Particular solutions in a convex triangle

The vertices are A(0, 0), B(7, 1) and C(4, 3), anticlockwise. Enclose the lowest eigenvalues of the continuum −∇² with hard walls.

Bounds are rounded outwards (lower ones down, upper ones up), and the relative error ε is rounded up.

In polar coordinates about a corner, with θ = 0 on the next side and continuous across the polygon, write [ν] = J_ν(1.84r) sin νθ. If ν is a multiple of 180°/angle, this vanishes on both adjacent sides. The sum u of the terms below solves −∇²u = 1.84²u exactly, and is fitted to be small on the walls. Every fit starts from an accurate finite-element estimate of the level.

corner | angle | terms | r, θ at (4, 1.6) | value there
A | 28.74° | none | 4.308, 13.7° | 0
B | 41.82° | none | 3.059, 22.4° | 0
C | 109.44° | 1.98[1.645] + 0.28[3.289] + 0.78[4.934] − 0.06[6.579] − 0.27[8.224] | 1.400, 53.1° | 0.999

side | u at its midpoint, corner by corner | proved bound on its size along the side
AB | −0.0026 | 0.014
BC | 0 | 7.9×10⁻¹⁴⁰
CA | 0 | 7.9×10⁻¹⁴⁰

On the disc of radius 1 about (4, 1.6), the angular mean of u is 0.999 J₀(1.84r), whose square integrates to 0.999²π×1²(J₀² + J₁²), with J₀ = 0.317 and J₁ = 0.582 at the rim. So ‖u‖ ≥ 1.17. Then ε = (wall maximum)√area/‖u‖ ≤ 0.014√8.5/1.17 ≤ 0.035, and Moler–Payne puts a level between 1.84²/(1 ± ε), in [3.27, 3.51]. It is λ₁, since finite elements prove λ₂ ≥ 5.96. Longer sums, with the wavenumber refitted, give:

terms | relative error ε | lower | upper | time
8 | 0.035 | 3.26 | 3.51 | 60 ms
16 | 3.5×10⁻⁵ | 3.38348 | 3.38373 | 0.1 s
24 | 3.5×10⁻⁶ | 3.383592 | 3.383617 | 0.1 s
32 | 5.3×10⁻⁷ | 3.3836027 | 3.3836064 | 0.2 s

With one corner left out and all 24 terms placed at the others, ε is 0.033 without C (ν = 1.645), 1.1×10⁻⁶ without A (ν = 6.263) and 7.3×10⁻⁷ without B (ν = 4.304).

Higher levels are enclosed in the same way, and numbered by finite-element bounds on their neighbours.

level | the one before ≤ | the next ≥ | ε, 32 terms | enclosure
2 | 3.39 | 8.38 | 2.3×10⁻⁶ | 6.017590 to 6.017618
3 | 6.02 | 10.3 | 7.1×10⁻⁶ | 8.49918 to 8.49931
4 | 8.50 | 11.8 | 2.6×10⁻⁶ | 10.552975 to 10.553031